First hole band in a continuum model of MoTe₂/WSe₂ at 3°

Take a moiré period of 4.0 nm and a mass of 0.6 mₑ, rounded so that a wave p = (h, j), in reciprocal vectors 60° apart, costs 209|p|² = 209(h² + hj + j²) meV. Summing over g = (1, 0), (−1, 1), (0, −1), and with illustrative couplings, one valley's holes see −10 Σ cos(g·r + 15°). K is (1/3, 1/3). With bands E₁(k) ≤ E₂(k) ≤ …, bound the first one's width W and the gap Δ = min E₂ − max E₁.

Bounds not marked as approximate are rounded outwards (lower ones down, upper ones up), scaled squared distances up and margins down. Percentages and bounds on W and Δ come from the printed numbers.

The potential is at least −29, so H ≥ 209|p|² − 29. Using that on the waves beyond a cutoff, in the Schur complement, gives a lower matrix to set against Ritz's. At Γ and ±K, combine each wave with its turns by 120°, which takes (1, 0) to (−1, 1), and by 240°, weighted by 1, ωᵐ and ω²ᵐ, with ω = exp(2πi/3). H conserves this rotation index m, and the waves with |p|² ≤ 1/3 give these small matrices:

k | m | diagonal entry | lowest level ≤ | with more waves
Γ | 0 | 0 | 0 | [−0.8, −0.7]
Γ | 1 | – | – | [203.7, 203.8]
Γ | 2 | – | – | [203.7, 203.8]
K | 0 | 209/3 − 10 cos 15° ≈ 60.01 | 60.1 | [59.4, 59.5]
K | 1 | 209/3 − 10 cos 135° ≈ 76.74 | 76.8 | [76.3, 76.4]
K | 2 | 209/3 − 10 cos 255° ≈ 72.25 | 72.3 | [72.0, 72.1]

Time reversal gives −K the levels of K, with m = 1 and 2 exchanged. In the whole zone |k| ≤ 1/√3, and one lower matrix serves for all levels below 201 if the omitted waves lie higher:

waves | omitted waves at least | upper − lower for E₁ and E₂ at the corners
13 | 209(√4 − 1/√3)² − 29 ≈ 394 | up to about 0.14
19 | 209(√7 − 1/√3)² − 29 ≈ 865 | up to about 0.00010

The symmetry k → −k, the rotations and a mirror with complex conjugation leave 1/12 of the zone, a triangle with corners Γ = (0, 0), M = (1/2, 0) and K = (1/3, 1/3). Cut it into cells, and let μ ≤ E₁ be the lower matrix's least eigenvalue. For any point c, μ − 209|k − c|² is concave in k, so its least value at the corners bounds the whole cell. With rounded entries, four triangles give E₁ ≥ −1.0:

corners | μ there | c | 209 × squared distance to c | least difference
Γ, (1/4, 0), (1/12, 1/12) | −0.8, 12.1, 3.5 | Γ | 0, 13.1, 4.4 | −1.0
(1/12, 1/12), (1/4, 0), (1/6, 1/6) | 3.5, 12.1, 16.5 | (1/12, 1/12) | 0, 4.4, 4.4 | 3.5
(1/6, 1/6), M, K | 16.5, 46.2, 59.4 | (1/6, 1/6) | 0, 17.5, 17.5 | 16.5
(1/4, 0), M, (1/6, 1/6) | 12.1, 46.2, 16.5 | (1/4, 0) | 0, 13.1, 4.4 | 12.1

From above, freeze each cell's lowest state at its centre. Its energy is convex in k, so the corners prove E₁ ≤ 66.7:

corners | frozen state's energy there
Γ, M, (1/6, 1/6) | −0.5, 51.1, 16.6
(1/6, 1/6), (1/3, 1/12), (1/4, 1/4) | 16.6, 29.4, 37.9
(1/4, 1/4), (1/3, 1/12), K | 37.9, 29.8, 66.7
(1/3, 1/12), M, K | 31.1, 48.9, 65.7

E₂ is bounded from below like E₁, after adding to the lower matrix a large multiple of the projector on the centre's lowest state, which has rank one. Conversely, E₁ ≤ −0.74165 at Γ, E₁ ≥ 59.45452 at K and E₂ ≤ 56.89406 at M, so Δ ≤ −2.56046 and W ≥ 60.19617. The slack is the distance to that, as a share of it. Now bisect the worst cell repeatedly, each half keeping its parent's bound if that is better. Here the corner values and distances aren't rounded.

triangles, at most | min E₁ ≥ | max E₁ ≤ | min E₂ ≥ | W ≤ | slack | time
4 | −0.8 | 66.7 | 52.6 | 67.5 | 12% | 69 ms
16 | −0.75 | 60.13 | 56.11 | 60.88 | 1.1% | 0.2 s
64 | −0.74195 | 59.45460 | 56.89334 | 60.19655 | 0.00063% | 0.8 s

So 60.19617 ≤ W ≤ 60.19655 and −2.56126 ≤ Δ ≤ −2.56046 meV. The bands overlap in energy, so these bounds don't show that band 1 is separate.

As the amplitude varies from its 10 meV, these are the lowest state's m and the least margin by which it lies below the next:

amplitude | Γ | K | −K
2 | 0, by 207 | 0, by 2.4 | 0, by 2.4
6 | 0, by 203 | 0, by 7.4 | 0, by 7.4
20 | 0, by 193 | 0, by 26 | 0, by 26
60 | 0, by 196 | 0, by 84 | 0, by 84